Order of two Bloch levels at Γ in an orthorhombic lattice with space group Pba2

A particle in the infinite continuum has H = −∇² + V, with

V = 0.5 C₁ − 0.8 C₂ + C₃ + 0.5 C₄
C₁ = sin z
C₂ = cos x cos y cos z
C₃ = cos x cos y sin z
C₄ = sin x sin 2y

The coordinates are the phases bᵢ·r of the cell's reciprocal basis, so ∇² = ∂x² + 0.75∂y² + 1.25∂z², with energies in units of ħ²b₁²/2m. Reciprocal vectors G = (h, j, l) have integer entries, and |G|² = h² + 0.75j² + 1.25l².

At Bloch vector k = (0, 0, 0), sector A is odd under (x, y, z) → (−x + π, y + π, z) and (−x, −y, z). Sector B is odd under (−x + π, y + π, z) and (x + π, −y + π, z). Bound their lowest levels, E_A and E_B, and Δ = E_B − E_A.

Bounds are rounded outwards (lower ones down, upper ones up). Percentages, and bounds on Δ for this V, come from the printed numbers.

Term by term V ≥ −(0.5×1 + 0.8×1 + 1×1 + 0.5×1) = −2.8, and subdividing the cell proves V ≥ v = −1.71.

Sector A has symmetrized waves of kinetic energy 0.75, 1.75, 2, …, of which twelve are needed.

function | kinetic energy t | mean square
f₁ = sin y | 0.75 | 1/2
f₂ = sin x cos y | 1.75 | 1/4
f₃ = sin y sin z | 2 | 1/4
f₄ = sin x cos y sin z | 3 | 1/8
f₅ = cos x sin 2y | 4 | 1/4
f₆ = cos x sin 2y sin z | 5.25 | 1/8
f₇ = cos x sin 2y cos z | 5.25 | 1/8
f₈ = sin y cos 2z | 5.75 | 1/4
f₉ = sin x cos 3y | 7.75 | 1/4
f₁₀ = sin x cos 3y sin z | 9 | 1/8
f₁₁ = cos x sin 2y sin 2z | 9 | 1/8
f₁₂ = cos x sin 2y cos 2z | 9 | 1/8

C₁f₁ = f₃
C₂f₁ = (1/2) f₇
C₃f₁ = (1/2) f₆
C₄f₁ = (1/2) f₂ − (1/2) f₉
Vf₁ = 0.25 f₂ + 0.5 f₃ + 0.5 f₆ − 0.4 f₇ − 0.25 f₉
C₁f₃ = (1/2) f₁ − (1/2) f₈
C₂f₃ = (1/4) f₁₁
C₃f₃ = (1/4) f₅ − (1/4) f₁₂
C₄f₃ = (1/2) f₄ − (1/2) f₁₀
Vf₃ = 0.25 f₁ + 0.25 f₄ + 0.25 f₅ − 0.25 f₈ − 0.25 f₁₀ − 0.2 f₁₁ − 0.25 f₁₂

So f₁ has energy θ = 0.75, and squared couplings (after normalization) w₂ = 0.25²/2 = 0.03125, w₃ = 0.5²/2 = 0.125, w₆ = 0.5²/4 = 0.0625, w₇ = 0.4²/4 = 0.04 and w₉ = 0.25²/2 = 0.03125. Orthogonal to f₁ and f₃, H ≥ t + v ≥ 1.75 − 1.71 = 0.04. So E = −0.008 is a lower bound if the Schur complement of H − E on f₁ and f₃ is nonnegative. Each other function lowers that by at most the product of its couplings over t + v − E, which leaves 1/2 × [[a, b], [b, c]], with
a = 0.758 − 0.03125/0.048 − 0.1025/3.548 − 0.03125/6.048 ≥ 0.0729
c = 1.004 − 0.015625/1.298 − 0.03125/2.298 − 0.03125/4.048 − 0.04125/7.298 ≥ 0.9649
b = 0.25
As a > 0 and ac ≥ b², E_A ≥ −0.008. From above, f₁ + u f₃ has energy (0.75 + 0.5 u + u²)/(1 + 0.5 u²), and u = −0.37 gives E_A ≤ 0.657.

Sector B starts at t = 0.75, 1, 1.75, …, of which 17 are needed.

function | t | mean square
g₁ = cos y | 0.75 | 1/2
g₂ = cos x | 1 | 1/2
g₃ = sin x sin y | 1.75 | 1/4
g₄ = cos y sin z | 2 | 1/4
g₅ = cos x cos z | 2.25 | 1/4
g₆ = cos x sin z | 2.25 | 1/4
g₇ = sin x sin y sin z | 3 | 1/8
g₈ = cos x cos 2y | 4 | 1/4
g₉ = cos x cos 2y cos z | 5.25 | 1/8
g₁₀ = cos x cos 2y sin z | 5.25 | 1/8
g₁₁ = cos y cos 2z | 5.75 | 1/4
g₁₂ = cos x cos 2z | 6 | 1/4
g₁₃ = cos x sin 2z | 6 | 1/4
g₁₄ = sin x sin 3y | 7.75 | 1/4
g₁₅ = sin x sin 3y sin z | 9 | 1/8
g₁₆ = cos x cos 2y cos 2z | 9 | 1/8
g₁₇ = cos x cos 2y sin 2z | 9 | 1/8

C₁g₁ = g₄
C₂g₁ = (1/2) g₅ + (1/2) g₉
C₃g₁ = (1/2) g₆ + (1/2) g₁₀
C₄g₁ = (1/2) g₃ + (1/2) g₁₄
Vg₁ = 0.25 g₃ + 0.5 g₄ − 0.4 g₅ + 0.5 g₆ − 0.4 g₉ + 0.5 g₁₀ + 0.25 g₁₄
C₁g₄ = (1/2) g₁ − (1/2) g₁₁
C₂g₄ = (1/4) g₁₃ + (1/4) g₁₇
C₃g₄ = (1/4) g₂ + (1/4) g₈ − (1/4) g₁₂ − (1/4) g₁₆
C₄g₄ = (1/2) g₇ + (1/2) g₁₅
Vg₄ = 0.25 g₁ + 0.25 g₂ + 0.25 g₇ + 0.25 g₈ − 0.25 g₁₁ − 0.25 g₁₂ − 0.2 g₁₃ + 0.25 g₁₅ − 0.25 g₁₆ − 0.2 g₁₇

Here θ = 0.75, and w₃ = 0.25²/2 = 0.03125, w₄ = 0.5²/2 = 0.125, w₅ = 0.4²/2 = 0.08, w₆ = 0.5²/2 = 0.125, w₉ = 0.4²/4 = 0.04, w₁₀ = 0.5²/4 = 0.0625 and w₁₄ = 0.25²/2 = 0.03125. Keeping g₁ and g₄, with E = −0.76 below 1 − 1.71:
a = 1.51 − 0.03125/0.8 − 0.205/1.3 − 0.1025/4.3 − 0.03125/6.8 ≥ 1.284
c = 1.38 − 0.0625/0.05 − 0.015625/2.05 − 0.03125/3.05 − 0.03125/4.8 − 0.05125/5.05 − 0.04125/8.05 ≥ 0.09
b = 0.25
As a > 0 and ac ≥ b², E_B ≥ −0.76. From above, g₁ + u g₄ has energy (0.75 + 0.5 u + u²)/(1 + 0.5 u²), and u = −0.37 gives E_B ≤ 0.66.

So far −1.417 ≤ Δ ≤ 0.668, which leaves the order open. Now let P project on a sector's n functions of least kinetic energy, listed above or not. Ritz's upper bound ignores the rest. Schur's lower bound keeps the couplings to them, but lowers V to −1.71 among them. Aronszajn's lowers W = V + 1.71 ≥ 0 to WP(PWP)⁻¹PW, and also bounds the second level, which Temple's inequality needs.

sector | n | Ritz (upper) | Schur | Aronszajn | Temple | (upper − best lower)/splitting | time
A | 1 | 0.75 | −0.05 | 0.00 | no bound | 425% | 4 ms
A | 4 | 0.631 | 0.572 | 0.577 | 0.354 | 31% | 4 ms
A | 9 | 0.626 | 0.583 | 0.585 | 0.483 | 23% | 5 ms
A | 20 | 0.6023 | 0.5955 | 0.5955 | 0.5649 | 3.9% | 5 ms
A | 47 | 0.597017 | 0.596983 | 0.596983 | 0.596566 | 0.019% | 10 ms
A | 108 | 0.59698726 | 0.59698659 | 0.59698659 | 0.59697428 | 0.00038% | 30 ms
B | 1 | 0.75 | −0.72 | −0.72 | no bound | 832% | 4 ms
B | 3 | 0.72 | −0.19 | 0.01 | no bound | 402% | 5 ms
B | 7 | 0.462 | 0.399 | 0.405 | −0.118 | 32% | 4 ms
B | 19 | 0.4271 | 0.4189 | 0.4190 | 0.2971 | 4.6% | 6 ms
B | 43 | 0.42054 | 0.42036 | 0.42037 | 0.41584 | 0.096% | 9 ms
B | 95 | 0.4203905 | 0.4203882 | 0.4203883 | 0.4202792 | 0.0012% | 23 ms

Hence −0.17659896 ≤ Δ ≤ −0.17659609, and B is lower. Among all the levels at this k (uncertified), E_A is band 3 and E_B is band 2.

First-order perturbation theory gives Δ = 0, missing the splitting. Second order gives 0.75 − 0.03125/1 − 0.125/1.25 − 0.1025/4.5 − 0.03125/7 ≈ 0.59151 for A, which is provably too low, by about 3.1% of |Δ|. For B it gives 0.75 − 0.03125/1 − 0.125/1.25 − 0.205/1.5 − 0.1025/4.5 − 0.03125/7 ≈ 0.45484, which is provably too high, by about 20% of |Δ|.

By Hellmann–Feynman, ⟨C⟩ is a level's slope in that term's amplitude. Every term has mean 0 in f₁ and g₁. The means in the converged states are uncertified, and the last column is proved.

term | mean in state A | in state B | Δ without the term
C₁ | −0.36 | −0.49 | [−0.123, −0.122]
C₂ | 0.02 | 0.12 | [−0.136, −0.135]
C₃ | −0.03 | −0.26 | [−0.0442, −0.0441]
C₄ | −0.14 | −0.09 | [−0.189, −0.188]